Density-matrix bounds for NaO as its bond stretches, (7e, 8o)

The bond length is set to r = 1.7, 2.02, 2.4, 2.9, 3.4, 4 and 5.1 Å. At each point H is the Coulomb Hamiltonian of 7 electrons in the 8 natural orbitals of a ²B₂ CASSCF/cc-pVDZ solution, with 6 inner orbitals (4 a₁, 1 b₁, 1 b₂) kept full. The orbitals are instead those of ²A₁ at 1.7 Å. This finite model is defined by its integrals in double precision, and its lower bounds say nothing about the continuum.

Orbitals at 2.02 Å (C2v labels; outer means beyond the valence shells):
1 (a₁): O 2sσ
2 (a₁): O 2pσ
3 (b₁), 4 (b₂): O 2pπ
5 (b₁): outer O pπ
6 (a₁): outer O pσ
7 (a₁): outer O sσ
8 (b₂): outer O pπ

E(r) is H's lowest doublet eigenvalue, in millihartree (mEh) from −236.665 hartree. The correlation energy will mean its depth below Φ, the high-spin determinant of these orbitals with most weight in that state. How do the lower bounds hold up along this path, and what do they prove about its shape?

Energy bounds are rounded outwards (lower ones down, upper ones up). The gaps and percentages that follow come from the printed numbers.

⟨H⟩ is linear in the one- and two-electron density matrices (the moments), so its minimum under conditions that every state obeys is a lower bound, here certified in interval arithmetic. The minimizing moments are called the optimum. With annihilators a, occupations n = a†a and their total N, ⟨B†B⟩ ≥ 0 for any linear combination B of monomials aa (D), a†a† (Q) or a†a (G). For aaa (T1) or a†aa (T2), the three-electron terms cancel in ⟨B†B + BB†⟩ ≥ 0. With S_z = S = 1/2, the sum rules are ⟨X(N↑ − 4)⟩ = ⟨X(N↓ − 3)⟩ = ⟨XS₊⟩ = 0 for X = 1 or a†a.

Full CI gives the trial state Ψ, which is numerically exact, so the gaps below are the lower bounds' own slack.
r | state | natural occupations | weight of Φ | correlation energy | E ≤
1.7 Å | ²A₁ | 1.99 1.97 1.97 0.99 0.03 0.03 0.01 0.01 | 0.96 | 104 | −79.819
2.02 Å | ²B₂ | 1.99 1.97 1.97 0.99 0.03 0.03 0.01 0.01 | 0.96 | 105 | −104.693
2.4 Å | ²B₂ | 1.99 1.97 1.97 0.99 0.03 0.03 0.01 0.01 | 0.96 | 108 | −92.272
2.9 Å | ²B₂ | 1.99 1.97 1.96 0.99 0.04 0.02 0.01 0.01 | 0.96 | 110 | −59.813
3.4 Å | ²B₂ | 1.99 1.98 1.68 0.99 0.32 0.02 0.01 0.01 | 0.79 | 141 | −29.579
4 Å | ²B₂ | 1.99 1.99 1.28 1.00 0.72 0.01 0.01 0.01 | 0.53 | 204 | −22.169
5.1 Å | ²B₂ | 1.99 1.99 1.08 1.00 0.92 0.01 0.01 0.01 | 0.41 | 255 | −19.944
At 4 Å and 5.1 Å, Φ is a poor reference. It may lie well above the Hartree–Fock determinant, which would make the relative gaps there look smaller.

Lower bounds, with each gap as a share of the correlation energy:
r | DQ | DQG | DQG+T1 | DQG+T1+T2
1.7 Å | −670 (567%) | −92.08 (12%) | −85.13 (5.1%) | −80.137 (0.31%)
2.02 Å | −715 (581%) | −120.03 (15%) | −112.08 (7.0%) | −105.039 (0.33%)
2.4 Å | −711 (573%) | −107.59 (14%) | −99.83 (7.0%) | −92.653 (0.35%)
2.9 Å | −675 (559%) | −75.57 (14%) | −67.78 (7.2%) | −60.226 (0.38%)
3.4 Å | −611 (412%) | −47.74 (13%) | −40.60 (7.8%) | −30.175 (0.42%)
4 Å | −598 (282%) | −38.74 (8.1%) | −33.33 (5.5%) | −22.594 (0.21%)
5.1 Å | −595 (226%) | −35.75 (6.2%) | −30.71 (4.2%) | −20.307 (0.14%)
mean seconds | 0.4 | 0.6 | 1.3 | 11

Next is the DQG optimum, uncertified. An eigenvalue is the least value of a condition's mean square over B with coefficients of norm 1 (– if above −10⁻⁵). At every point another doublet is so close that the optimum may resemble a mixture of states.
r | DQG gap | largest difference from Ψ's occupations | T1 eigenvalue | T2 eigenvalue | gap closed by T1
1.7 Å | 12.261 | 0.16 | −0.0058 | −0.0089 | 57%
2.02 Å | 15.337 | 0.42 | −0.0057 | −0.0091 | 52%
2.4 Å | 15.318 | 0.40 | −0.0054 | −0.0089 | 51%
2.9 Å | 15.757 | 0.43 | −0.0050 | −0.0084 | 49%
3.4 Å | 18.161 | 0.45 | −0.0073 | −0.013 | 39%
4 Å | 16.571 | 0.46 | −0.0069 | −0.0096 | 33%
5.1 Å | 15.806 | 0.47 | −0.0082 | −0.011 | 32%

At 2.02 Å, Ψ has the leading weights |22210000⟩ 0.962, |21111100⟩ 0.0074, |22012000⟩ 0.0049 (digits are occupations of that point's natural orbitals, in order). The DQG optimum violates T1, for example on orbitals 1 [O 2sσ], 2 [O 2pσ] and 3, 4 [O 2pπ]. Take B₁ = a₄↓a₃↓a₁↓ and B₂ = a₄↓a₃↓a₂↓ (braces are anticommutators).
rounded mean of | Ψ | DQG
{B₁†, B₁} = n₁↓n₃↓n₄↓ + (1−n₁↓)(1−n₃↓)(1−n₄↓) = 1 − n₁↓ − n₃↓ − n₄↓ + n₁↓n₃↓ + n₁↓n₄↓ + n₃↓n₄↓ | 0.001 | 0.077
{B₂†, B₂} = n₂↓n₃↓n₄↓ + (1−n₂↓)(1−n₃↓)(1−n₄↓) | 0.002 | 0.000
{B₁†, B₂} = [n₃↓n₄↓ − (1−n₃↓)(1−n₄↓)]a†₁↓a₂↓ = −(1 − n₃↓ − n₄↓)a†₁↓a₂↓ | 0.000 | 0.016
In the last column B₂ has a mean square of about zero, which by Cauchy–Schwarz leaves no room for such a cross term. For B = B₁ − 4B₂, ⟨B†B + BB†⟩ = 0.077 + 16×0.000 − 8×0.016 = −0.051, against 0.033 in Ψ. Alone, this 2×2 block gives E ≥ −119.79, closing 1.6% of the gap.

That optimum also violates T2, for example on orbitals 1 [O 2sσ], 3 [O 2pπ], 5 [outer O pπ] and 7 [outer O sσ]. Take B₁ = a†₁↓a₇↑a₃↑ and B₂ = a†₁↓a₅↑a₁↑.
rounded mean of | Ψ | DQG
{B₁†, B₁} = (1−n₁↓)n₃↑n₇↑ + n₁↓(1−n₃↑)(1−n₇↑) = n₁↓ − n₁↓n₃↑ − n₁↓n₇↑ + n₃↑n₇↑ | 0.0121 | 0.0124
{B₂†, B₂} = n₁↑(1−n₁↓)n₅↑ + (1−n₁↑)n₁↓(1−n₅↑) | 0.0046 | 0.0021
{B₁†, B₂} = [(1−n₁↓) + n₁↓]a†₃↑a†₇↑a₅↑a₁↑ = a†₃↑a†₇↑a₅↑a₁↑ | −0.0064 | −0.0069
In the last column the cross term's size exceeds the Cauchy–Schwarz limit √(0.0124×0.0021) = 0.0051. For B = B₁ + 2B₂, ⟨B†B + BB†⟩ = 0.0124 + 4×0.0021 − 4×0.0069 = −0.0068, against 0.0049 in Ψ. Alone, this 2×2 block gives E ≥ −119.97, closing 0.4% of the gap.

At 3.4 Å, where the DQG gap is largest in mEh, Ψ has the leading weights |22210000⟩ 0.786, |22012000⟩ 0.110, |22111000⟩ 0.082. The DQG optimum violates T1, for example on orbitals 2 [O 2pπ], 3 [σ], 5 [σ*] and 6 [outer O pπ]. Take B₁ = a₆↑a₅↑a₂↓ and B₂ = a₆↑a₃↓a₂↑.
rounded mean of | Ψ | DQG
{B₁†, B₁} = n₂↓n₅↑n₆↑ + (1−n₂↓)(1−n₅↑)(1−n₆↑) = 1 − n₂↓ − n₅↑ − n₆↑ + n₂↓n₅↑ + n₂↓n₆↑ + n₅↑n₆↑ | 0.0046 | 0.3650
{B₂†, B₂} = n₂↑n₃↓n₆↑ + (1−n₂↑)(1−n₃↓)(1−n₆↑) | 0.0011 | 0.0243
{B₁†, B₂} = [n₆↑ + (1−n₆↑)]a†₂↓a†₅↑a₃↓a₂↑ = a†₂↓a†₅↑a₃↓a₂↑ | −0.0001 | −0.1018
In the last column the cross term's size exceeds the Cauchy–Schwarz limit √(0.3650×0.0243) = 0.0942. For B = B₁ + 3B₂, ⟨B†B + BB†⟩ = 0.3650 + 9×0.0243 − 6×0.1018 = −0.0271, against 0.0139 in Ψ. Alone, this 2×2 block gives E ≥ −47.61, closing 0.7% of the gap.

That optimum also violates T2, for example on orbitals 2 [O 2pπ], 3 [σ], 4 [O 2pπ] and 5 [σ*]. Take B₁ = a†₃↑a₄↓a₂↓ and B₂ = a†₅↑a₄↓a₂↓.
rounded mean of | Ψ | DQG
{B₁†, B₁} = n₂↓(1−n₃↑)n₄↓ + (1−n₂↓)n₃↑(1−n₄↓) = n₃↑ − n₂↓n₃↑ + n₂↓n₄↓ − n₃↑n₄↓ | 0.0065 | 0.0074
{B₂†, B₂} = n₂↓n₄↓(1−n₅↑) + (1−n₂↓)(1−n₄↓)n₅↑ | 0.0034 | 0.0007
{B₁†, B₂} = −[n₂↓n₄↓ − (1−n₂↓)(1−n₄↓)]a†₅↑a₃↑ = (1 − n₂↓ − n₄↓)a†₅↑a₃↑ | −0.0017 | −0.0060
In the last column the cross term's size exceeds the Cauchy–Schwarz limit √(0.0074×0.0007) = 0.0023. For B = B₁ + B₂, ⟨B†B + BB†⟩ = 0.0074 + 0.0007 − 2×0.0060 = −0.0039, against 0.0065 in Ψ. Alone, this 2×2 block gives E ≥ −47.70, closing 0.2% of the gap.

At 5.1 Å, Ψ has the leading weights |22210000⟩ 0.413, |22012000⟩ 0.330, |22111000⟩ 0.242. The DQG optimum violates T2, for example on orbitals 2 [O 2pπ], 3 [σ], 4 [O 2pπ] and 5 [σ*]. Take B₁ = a†₃↑a₄↓a₂↓ and B₂ = a†₅↑a₄↓a₂↓.
rounded mean of | Ψ | DQG
{B₁†, B₁} = n₂↓(1−n₃↑)n₄↓ + (1−n₂↓)n₃↑(1−n₄↓) = n₃↑ − n₂↓n₃↑ + n₂↓n₄↓ − n₃↑n₄↓ | 0.004 | 0.000
{B₂†, B₂} = n₂↓n₄↓(1−n₅↑) + (1−n₂↓)(1−n₄↓)n₅↑ | 0.003 | −0.001
{B₁†, B₂} = −[n₂↓n₄↓ − (1−n₂↓)(1−n₄↓)]a†₅↑a₃↑ = (1 − n₂↓ − n₄↓)a†₅↑a₃↑ | 0.002 | 0.004
The last column's −0.001 for B₂ is already impossible, and the cross term makes it worse. For B = B₁ − B₂, ⟨B†B + BB†⟩ = 0.000 − 0.001 − 2×0.004 = −0.009, against 0.003 in Ψ. Alone, this 2×2 block, the better of two tried, gives E ≥ −35.71, closing 0.3% of the gap.

One point's lower bound and another's upper bound enclose E(5.1 Å) − E(2.02 Å), which the trial energies put at 84.749.
conditions | at least | at most | width over that
DQG | −35.75 − (−104.693) = 68.943 | −19.944 − (−120.03) = 100.086 | 37%
DQG+T1 | −30.71 − (−104.693) = 73.983 | −19.944 − (−112.08) = 92.136 | 21%
DQG+T1+T2 | −20.307 − (−104.693) = 84.386 | −19.944 − (−105.039) = 85.095 | 0.84%
DQG+T1 proves that 2.02 Å is the lowest of these points in this orbital space, whereas DQG cannot rule out 2.4 Å.